A lower bound from an effective Hamiltonian: one O–H σ bond and one unpaired electron of the radical C=[C]O

The radical C₂H₃O (SMILES C=[C]O, with its heavy atoms numbered from the left). Bond lengths in Å: O–H6 0.97. We keep 3 electrons in 3 localized ROHF/cc-pVDZ orbitals of the doublet, and freeze the other 20. Filled in the mean field: 1 = σ(O–H6). Half filled: 2 = sp(C2). Empty: 3 = σ*(O–H6).
H = Σ h_pq E_pq + ½ Σ (pq|rs) (E_pq E_rs − δ_qr E_ps), where E_pq = a†_p↑ a_q↑ + a†_p↓ a_q↓. It is defined by these rounded integrals, in millihartree, with h_pq = h_qp and (pq|rs) = (qp|rs) = (rs|pq). Any others are small, and are set to zero.
h11 = −2145, h22 = −1022, h33 = −985, h12 = −13, h13 = −146, h23 = 34
(11|11) = 844, (11|22) = 308, (11|33) = 699, (22|22) = 587, (22|33) = 280, (33|33) = 667
(12|12) = 15, (13|13) = 171, (23|23) = 14
(11|12) = 52, (11|13) = 105, (11|23) = −21, (22|12) = −39, (22|13) = 36, (22|23) = 43, (33|12) = 48, (33|13) = 28, (33|23) = −30
(12|13) = −8, (12|23) = −9, (13|23) = 27

The aim is a lower bound on the lowest doublet level from a small matrix. The search is for the few configurations that have to be treated exactly. The exact low levels and their states were computed first, by diagonalization. No proof relies on them, but they were used to pose the problem, and help to choose where to start, which bounds to try or keep and when to stop. A ket such as |udu⟩ is the normalized, spin-adapted configuration with those occupations n1, n2, …, where u and d are single electrons that raise and lower the running spin by ½ (Condon–Shortley phases, creators in orbital order). Numbers are shown rounded, so 0.00 need not be exactly zero, and bounds are rounded outwards. Any number whose inputs aren't all shown comes from unrounded values, and a list of the lowest or largest may stop within a tie.

Setting up
E₁ ≤ E₂ ≤ … are the levels of H on the 8 doublet configurations of 3 electrons.
Measure energies from ⟨2u0|H|2u0⟩ = 2h11 + h22 + (11|11) + 2(11|22) − (12|12) = −2·2145 − 1022 + 844 + 2·308 − 15 = −3867. The mean field of |2u0⟩, F_pq = h_pq + Σ_r n_r [(pq|rr) − ½(pr|rq)], has F11 = −1000.5, F22 = −127.5, F33 = 515, F12 = 19.5 and F23 = 21.5, with the rest at most 0.5 in size.
The lowest diagonal energies:
  |2u0⟩ at 0
  ⟨20u|H|20u⟩ = F33 − F22 + ½(22|22) − (22|33) + ½(23|23) = 515 + 127.5 + ½·587 − 280 + ½·14 = 663 (sp(C2) → σ*)
  ⟨u20|H|u20⟩ = F22 − F11 + ½(22|22) − (11|22) + ½(12|12) = −127.5 + 1000.5 + ½·587 − 308 + ½·15 = 866 (σ → sp(C2))
  ⟨udu|H|udu⟩ = F33 − F11 − (11|33) + 1.5(12|12) + ½(13|13) = 515 + 1000.5 − 699 + 1.5·15 + ½·171 = 924.5 (σ → σ*)
  |uud⟩ at 1079.5, |u02⟩ at 1646

Round 1
Gershgorin's theorem, with positive weights w, comes from a square (w_g c_f ± w_f c_g)² in the amplitudes of each two coupled configurations. Outside a chosen model space, it puts H above the diagonal matrix G_f = H_ff − R_f/w_f, with R_f = Σ |H_fg| w_g over the others outside. If the model space has m configurations, then by min-max level m + 1 is at least the lowest row G_f.
Take |2u0⟩ as the model space. Equal weights give:
  |20u⟩: 663 − (103.94 to |udu⟩ + 33.07 to |uud⟩ + 15 to |02u⟩ + 30 to 3 others) = 480.99
  |u20⟩: 866 − (68.6 to |uud⟩ + 65 to |02u⟩ + 50.9 to |udu⟩ + 50 to 3 others) = 631.5
  |udu⟩: 924.5 − (136 to |uud⟩ + 104 to |20u⟩ + 64.3 to |0u2⟩ + 93 to 3 others) = 527
The other four rows are at least 708. So E₂ ≥ 480. Ten targets for unequal weights were also tried in the fold below, but gain little or nothing. Solving numerically puts the best energy e for the fold below near −16.8. For comparison, first take e = 0.
Let i and j run over a model space, and on the span of the other configurations let H be at least a diagonal matrix with entries b_f > e. Completing the square in their amplitudes folds them into the effective Hamiltonian M_ij = H_ij − Σ_f H_if H_fj/(b_f − e) (Löwdin's partitioning). As H − e has no more negative eigenvalues than M − e, and M falls as e rises, level k is at least the lesser of e and M's k-th eigenvalue.
Fold into |2u0⟩, with b_f = G_f and e = 0. The largest terms:
  |uud⟩: coupling 6.1; H_ff = 1079.5, b_f − e = 708
  |udu⟩: coupling −9.2; H_ff = 924.5, b_f − e = 527
  |u02⟩: coupling −27; H_ff = 1646, b_f − e = 1525
  |0u2⟩: coupling 171; H_ff = 2088, b_f − e = 1796
Then:
  M11 = 0 − 171²/1796 − 27²/1525 − 9.2²/527 − … = −17.01
So E₁ ≥ −17.1. As e falls from 0, M rises at the rate Σ H_1f²/(b_f − e)² = 0.0098 at first, so the two meet below −17/1.01 = −16, rounded up.
Fold into |2u0⟩, with b_f = G_f and e = −16.8. The largest terms:
  |uud⟩: coupling 6.1; H_ff = 1079.5, b_f − e = 725
  |udu⟩: coupling −9.2; H_ff = 924.5, b_f − e = 544
  |u02⟩: coupling −27; H_ff = 1646, b_f − e = 1542
  |0u2⟩: coupling 171; H_ff = 2088, b_f − e = 1813
Then:
  M11 = 0 − 171²/1813 − 27²/1542 − 9.2²/544 − … = −16.844
So E₁ ≥ −16.85.
A configuration with the coupling v to M's eigenvector costs the bound v²/(b_f − e), against a second-order estimate of v²/(H_ff − e). Moving it into the model space should save about the difference, but moving in a low configuration may instead raise every b_f.
Candidates:
  |20u⟩: H_ff = 663, v = 0, cost 0, estimate 0
  |udu⟩: H_ff = 924.5, v = −9.2, cost 0.16, estimate 0.090
  |0u2⟩: H_ff = 2088, v = 171, cost 16, estimate 14
Moving in each one, with a new scan of the targets for each, but keeping equal weights where they do nearly as well:
  |20u⟩, with equal weights: E₁ ≥ −16.75
  |udu⟩, with equal weights: E₁ ≥ −16.40
  |0u2⟩, with equal weights: E₁ ≥ −14.97

Round 2
Take |2u0⟩ and |0u2⟩ as the model space. Equal weights give:
  |20u⟩: 663 − (103.94 to |udu⟩ + 33.07 to |uud⟩ + 15 to |02u⟩ + 22 to 2 others) = 488.99
  |u20⟩: 866 − (68.6 to |uud⟩ + 65 to |02u⟩ + 50.9 to |udu⟩ + 23 to 2 others) = 658.5
  |udu⟩: 924.5 − (136 to |uud⟩ + 104 to |20u⟩ + 51 to |u20⟩ + 42.4 to 2 others) = 591
The other three rows are at least 797. So E₃ ≥ 488.
Fold into |2u0⟩ and |0u2⟩, with b_f = G_f and e = −14.97. The largest terms:
  |u20⟩: couplings 0, −27; H_ff = 866, b_f − e = 673
  |uud⟩: couplings 6.1, 89; H_ff = 1079.5, b_f − e = 813
  |udu⟩: couplings −9.2, 64; H_ff = 924.5, b_f − e = 606
  |u02⟩: couplings −27, 56; H_ff = 1646, b_f − e = 1596
  |02u⟩: couplings 8, −47; H_ff = 1971, b_f − e = 1839
Then:
  M11 = 0 − 27²/1596 − 9.2²/606 − 6.1²/813 − … = −0.68
  M22 = 2088 − 89²/813 − 64²/606 − 56²/1596 − … = 2066.96
  M12 = 171 + 9.2·64/606 + 27·56/1596 − 6.1·89/813 + … = 172.45
M's lower triangle:
  |2u0⟩: −0.68
  |0u2⟩: 172.45, 2066.96
Its eigenvalues are −14.96 and 2081.24. So E₁ ≥ −14.97.
The eigenvector for E₁ is (1.00, −0.08). Candidates:
  |20u⟩: H_ff = 663, v = −0.66, cost 0.001, estimate 0.001
  |udu⟩: H_ff = 924.5, v = −14.5, cost 0.35, estimate 0.22
  |u02⟩: H_ff = 1646, v = −31.5, cost 0.62, estimate 0.60
Moving in each one, with a new scan of the targets for each, but keeping equal weights where they do nearly as well:
  |20u⟩, with equal weights: E₁ ≥ −14.91
  |udu⟩, with equal weights: E₁ ≥ −14.82
  |u02⟩, with t = 0.9 H_ff − 140: E₁ ≥ −14.89

Round 3
Take |2u0⟩, |0u2⟩ and |udu⟩ as the model space. Equal weights give:
  |20u⟩: 663 − (33.1 to |uud⟩ + 15 to |02u⟩ + 22 to 2 others) = 592.9
  |u20⟩: 866 − (69 to |uud⟩ + 65 to |02u⟩ + 23 to 2 others) = 709
  |uud⟩: 1079.5 − (68.6 to |u20⟩ + 33 to |20u⟩ + 44 to 2 others) = 934
  |u02⟩: 1646 − (14 to |u20⟩ + 13 to |20u⟩ + 20 to 2 others) = 1599
  |02u⟩: 1971 − (65 to |u20⟩ + 33 to |uud⟩ + 24 to 2 others) = 1849
So E₄ ≥ 592.
Fold into |2u0⟩, |0u2⟩ and |udu⟩, with b_f = G_f and e = −14.82. The largest terms:
  |20u⟩: couplings 0, 8, 104; H_ff = 663, b_f − e = 608
  |u20⟩: couplings 0, −27, −51; H_ff = 866, b_f − e = 724
  |uud⟩: couplings 6.1, 89, 136; H_ff = 1079.5, b_f − e = 949
  |u02⟩: couplings −27, 56, 18; H_ff = 1646, b_f − e = 1614
  |02u⟩: couplings 8, −47, −25; H_ff = 1971, b_f − e = 1864
Then:
  M11 = 0 − 27²/1614 − 6.1²/949 − 8²/1864 = −0.53
  M22 = 2088 − 89²/949 − 56²/1614 − 47²/1864 − … = 2075.33
  M33 = 924.50 − 136²/949 − 104²/608 − 51²/724 − … = 883.13
  M23 = 64.35 − 89·136/949 − 27·51/724 − 8·104/608 + … = 47.03
  M12 = 171 + 27·56/1614 − 6.1·89.4/949 + 8·47/1864 = 171.56
M's lower triangle:
  |2u0⟩: −0.526
  |0u2⟩: 171.56, 2075.33
  |udu⟩: −9.67, 47.03, 883.132
Its eigenvalues are −14.81, 881.58 and 2091.17. So E₁ ≥ −14.82.

A trial state for E₁
Let ψ be the normalized lowest state in a trial space of selected configurations, with the mean μ (an upper bound), the residual r = (H − μ)ψ and the variance σ² = |r|². Select |2u0⟩, |0u2⟩ and |udu⟩. Then μ = −14.1 and σ² = 1110. Here ψ = 1.00|2u0⟩ − 0.08|0u2⟩ + 0.02|udu⟩.
The largest |r| are 31 on |u02⟩, 11 on |02u⟩ and 1.4 on |u20⟩. Add all above 30, which takes the trial space from three to four configurations. Then μ = −14.7 and σ² = 140.

Result
So E₁ lies in [−14.82, −14.7], a window of 0.12. Diagonalization gives E₁ = −14.7939 and E₂ = 605 (computed).

A second case: 5 electrons in 4 orbitals of the radical C=[C]O with its C1–H5 bond stretched to 1.45 Å

The radical C₂H₃O (SMILES C=[C]O, with its heavy atoms numbered from the left), with its C1–H5 bond stretched from 1.07 to 1.45 Å. We keep 5 electrons in 4 localized ROHF/cc-pVDZ orbitals of the doublet, and freeze the other 18. Filled in the mean field: 1 = p(O), 2 = σ(C1–H5). Half filled: 3 = sp(C2). Empty: 4 = σ*(C1–H5).
Now H has these integrals:
h11 = −1989, h22 = −1724, h33 = −1626, h44 = −1222, h12 = 18, h13 = 2, h14 = −5, h23 = −41, h24 = −109, h34 = 7
(11|11) = 726, (11|22) = 176, (11|33) = 349, (11|44) = 179, (22|22) = 569, (22|33) = 268, (22|44) = 556, (33|33) = 582, (33|44) = 271, (44|44) = 585
(12|12) = 1, (13|13) = 18, (14|14) = 1, (23|23) = 12, (24|24) = 155, (34|34) = 12
(11|12) = −4, (11|13) = 55, (11|14) = 7, (11|23) = 20, (11|24) = 27, (11|34) = −18, (22|12) = 7, (22|13) = −12, (22|14) = −5, (22|23) = −34, (22|24) = 11, (22|34) = 23, (33|12) = −6, (33|13) = −35, (33|14) = 7, (33|23) = 36, (33|24) = 40, (33|34) = −43, (44|12) = 6, (44|13) = −12, (44|14) = −6, (44|23) = −32, (44|24) = 6, (44|34) = 26
(12|13) = 1, (12|23) = −2, (12|24) = −3, (12|34) = 2, (13|14) = −1, (13|23) = −3, (13|24) = −1, (13|34) = 4, (14|23) = 2, (14|24) = 4, (14|34) = −2, (23|24) = 17, (23|34) = −7, (24|34) = −20

The aim is a lower bound on the lowest doublet level from a small matrix. The search is for the few configurations that have to be treated exactly. Again the exact levels and states were used to pose the problem, and help to choose where to start, which bounds to try or keep and when to stop.

Setting up
E₁ ≤ E₂ ≤ … are the levels of H on the 20 doublet configurations of 5 electrons.
Measure energies from ⟨22u0|H|22u0⟩ = 2h11 + 2h22 + h33 + (11|11) + (22|22) + 4(11|22) + 2(11|33) + 2(22|33) − 2(12|12) − (13|13) − (23|23) = −2·1989 − 2·1724 − 1626 + 726 + 569 + 4·176 + 2·349 + 2·268 − 2 − 18 − 12 = −5851. The mean field of |22u0⟩ has F11 = −572, F22 = −542, F33 = −131, F44 = 357, F12 = 16.5, F13 = 17.5, F23 = −18 and F34 = −20.5, with the rest at most 0.5 in size.
The lowest diagonal energies:
  |22u0⟩ at 0
  ⟨u220|H|u220⟩ = F33 − F11 + ½(33|33) − (11|33) + ½(13|13) = −131 + 572 + ½·582 − 349 + ½·18 = 392 (p(O) → sp(C2))
  ⟨2udu|H|2udu⟩ = F44 − F22 − (22|44) + 1.5(23|23) + ½(24|24) = 357 + 542 − 556 + 1.5·12 + ½·155 = 438.5 (σ → σ*)
  ⟨2u20|H|2u20⟩ = F33 − F22 + ½(33|33) − (22|33) + ½(23|23) = −131 + 542 + ½·582 − 268 + ½·12 = 440 (σ → sp(C2))
  |220u⟩ at 514, |2uud⟩ at 581.5

Round 1
Take |22u0⟩ as the model space. Equal weights give:
  |u220⟩: 392 − (155 to |u022⟩ + 31 to |u2ud⟩ + 24 to |uud2⟩ + 105 to 13 others) = 77
  |2udu⟩: 438.5 − (124 to |2uud⟩ + 82 to |220u⟩ + 58 to |2u20⟩ + 105.3 to 14 others) = 69
The other 17 rows are at least 210. So E₂ ≥ 69. Ten targets for unequal weights were also tried in the fold below, but gain little or nothing. Solving numerically puts the best energy e for the fold below near −28. For comparison, first take e = 0.
Fold into |22u0⟩, with b_f = G_f and e = 0. The largest terms:
  |2udu⟩: coupling −7.1; H_ff = 438.5, b_f − e = 69
  |2u02⟩: coupling 20; H_ff = 1038, b_f − e = 792
  |202u⟩: coupling −17; H_ff = 954, b_f − e = 782
  |20u2⟩: coupling 155; H_ff = 1038, b_f − e = 853
Then:
  M11 = 0 − 155²/853 − 7.1²/69 − 20²/792 − … = −29.95
So E₁ ≥ −30.0. As e falls from 0, M rises at the rate Σ H_1f²/(b_f − e)² = 0.045 at first, so the two meet below −30/1.045 = −28.
Fold into |22u0⟩, with b_f = G_f and e = −28. The largest terms:
  |2udu⟩: coupling −7.1; H_ff = 438.5, b_f − e = 97
  |2u02⟩: coupling 20; H_ff = 1038, b_f − e = 820
  |202u⟩: coupling −17; H_ff = 954, b_f − e = 810
  |20u2⟩: coupling 155; H_ff = 1038, b_f − e = 881
Then:
  M11 = 0 − 155²/881 − 7.1²/97 − 20²/820 − … = −28.801
So E₁ ≥ −28.9.
Candidates:
  |2u20⟩: H_ff = 440, v = 0, cost 0, estimate 0
  |2udu⟩: H_ff = 438.5, v = −7.1, cost 0.51, estimate 0.11
  |2u02⟩: H_ff = 1038, v = 20, cost 0.49, estimate 0.38
  |20u2⟩: H_ff = 1038, v = 155, cost 27, estimate 23
Moving in each pair, with a new scan of the targets for each, but keeping equal weights where they do nearly as well:
  |2u20⟩ and |2udu⟩, with equal weights: E₁ ≥ −27.49
  |2u20⟩ and |2u02⟩, with equal weights: E₁ ≥ −26.84
  |2u20⟩ and |20u2⟩, with equal weights: E₁ ≥ −24.79
  |2udu⟩ and |2u02⟩, with equal weights: E₁ ≥ −27.04
  |2udu⟩ and |20u2⟩, with equal weights: E₁ ≥ −24.46
  |2u02⟩ and |20u2⟩, with t = 230: E₁ ≥ −24.59

Round 2
Take |22u0⟩, |2udu⟩ and |20u2⟩ as the model space. Equal weights give:
  |u220⟩: 392 − (155 to |u022⟩ + 30.6 to |u2ud⟩ + 24.5 to |uud2⟩ + 104 to 12 others) = 77.9
  |2u20⟩: 440 − (59 to |2uud⟩ + 32 to |202u⟩ + 12 to |2u02⟩ + 48 to 9 others) = 289
The other 15 rows are at least 353. So E₄ ≥ 77.
Fold into |22u0⟩, |2udu⟩ and |20u2⟩, with b_f = G_f and e = −24.46. The largest terms:
  |220u⟩: couplings 1, −82, −17; H_ff = 514, b_f − e = 378
  |2u20⟩: couplings 0, 58, 20; H_ff = 440, b_f − e = 313
  |2uud⟩: couplings 4.9, 124, 2.4; H_ff = 581.5, b_f − e = 457
  |2u02⟩: couplings 20, −27, −46; H_ff = 1038, b_f − e = 889
  |202u⟩: couplings −17, 17, 45; H_ff = 954, b_f − e = 869
Then:
  M11 = 0 − 20²/889 − 17²/869 − 4.9²/457 − … = −0.94
  M22 = 438.50 − 124²/457 − 82²/378 − 58²/313 − … = 373.86
  M33 = 1038 − 46²/889 − 45²/869 − 20²/313 − … = 1030.55
  M23 = 11.31 − 58·20/313 − 82·17/378 − 27·46/889 + … = 0.77
  M13 = 155 + 20·46/889 + 17·45/869 + 5.7·25/1014 + … = 157.07
M's lower triangle:
  |22u0⟩: −0.94
  |2udu⟩: −6.98, 373.86
  |20u2⟩: 157.07, 0.77, 1030.55
Its eigenvalues are −24.45, 373.98 and 1053.94. So E₁ ≥ −24.46.
The eigenvector for E₁ is (0.99, 0.02, −0.15). Candidates:
  |2u20⟩: H_ff = 440, v = −1.9, cost 0.012, estimate 0.008
  |2uud⟩: H_ff = 581.5, v = 6.67, cost 0.097, estimate 0.073
  |2u02⟩: H_ff = 1038, v = 26, cost 0.76, estimate 0.64
  |202u⟩: H_ff = 954, v = −23.1, cost 0.62, estimate 0.55
  |u220⟩: H_ff = 392, v = 0.01, cost 0.000, estimate 0.000
Moving in each pair, with a new scan of the targets for each, but keeping equal weights where they do nearly as well:
  |2u20⟩ and |2uud⟩, with equal weights: E₁ ≥ −24.35
  |2u20⟩ and |2u02⟩, with equal weights: E₁ ≥ −24.27
  |2u20⟩ and |202u⟩, with equal weights: E₁ ≥ −24.35
  |2u20⟩ and |u220⟩, with equal weights: E₁ ≥ −24.40
  |2uud⟩ and |2u02⟩, with equal weights: E₁ ≥ −24.25
  |2uud⟩ and |202u⟩, with equal weights: E₁ ≥ −24.34
  |2uud⟩ and |u220⟩, with equal weights: E₁ ≥ −24.38
  |2u02⟩ and |202u⟩, with equal weights: E₁ ≥ −24.23
  |2u02⟩ and |u220⟩, with equal weights: E₁ ≥ −24.31
  |202u⟩ and |u220⟩, with equal weights: E₁ ≥ −24.36

Round 3
Take |22u0⟩, |2udu⟩, |20u2⟩, |2u02⟩ and |202u⟩ as the model space. Equal weights give:
  |u220⟩: 392 − (155 to |u022⟩ + 30.6 to |u2ud⟩ + 24.5 to |uud2⟩ + 101 to 11 others) = 80.9
  |2u20⟩: 440 − (59 to |2uud⟩ + 12 to |u220⟩ + 9.2 to |ud2u⟩ + 27 to 7 others) = 333
The other 13 rows are at least 403. So E₆ ≥ 80.
Fold into |22u0⟩, |2udu⟩, |20u2⟩, |2u02⟩ and |202u⟩, with b_f = G_f and e = −24.23. The largest terms:
  |220u⟩: couplings 1, −82, −17, 38, 12; H_ff = 514, b_f − e = 428
  |2u20⟩: couplings 0, 58, 20, 12, 32; H_ff = 440, b_f − e = 357
  |2uud⟩: couplings 4.9, 124, 2.4, 4.9, −24; H_ff = 581.5, b_f − e = 486
  |u2du⟩: couplings 4.2, −25, −2.1, 2.8, 2.8; H_ff = 777.5, b_f − e = 500
  |uud2⟩: couplings 0, 5.2, 3.7, −28, −2.4; H_ff = 1304, b_f − e = 981
  |udu2⟩: couplings −5.7, 4, 25, −19, −1.4; H_ff = 1276, b_f − e = 1035
Then:
  M11 = 0 − 4.9²/486 − 4.2²/500 − 5.7²/1035 − … = −0.15
  M22 = 438.50 − 124²/486 − 82²/428 − 58²/357 − … = 380.42
  M33 = 1038 − 20²/357 − 17²/428 − 25²/1035 − … = 1035.52
  M44 = 1038 − 38²/428 − 28²/981 − 29²/1392 − … = 1032.15
  M23 = 11.31 − 82·17/428 − 58·20/357 − 124·2.4/486 + … = 3.97
M's lower triangle:
  |22u0⟩: −0.15
  |2udu⟩: −7.86, 380.42
  |20u2⟩: 155.15, 3.97, 1035.524
  |2u02⟩: 19.74, −22.39, −44.567, 1032.152
  |202u⟩: −16.80, 20.50, 43.954, 4.976, 949.08
Its eigenvalues are −24.22, 379.01, 933.45, 1012.90 and 1095.89. So E₁ ≥ −24.23.

A trial state for E₁
Select |22u0⟩, |2udu⟩, |20u2⟩, |2u02⟩ and |202u⟩. Then μ = −24.0 and σ² = 154. Here ψ = 0.99|22u0⟩ − 0.15|20u2⟩ − 0.02|2u02⟩ + 0.02|202u⟩ + 0.02|2udu⟩.
The largest |r| are 8.7 on |udu2⟩, 5.8 on |2uud⟩ and 4.1 on |u2du⟩. Add all above 3, which takes the trial space from five to nine configurations. Then μ = −24.148 and σ² = 19.3.

Result
So E₁ lies in [−24.23, −24.14], a window of 0.09. Diagonalization gives E₁ = −24.1655 and E₂ = 289 (computed).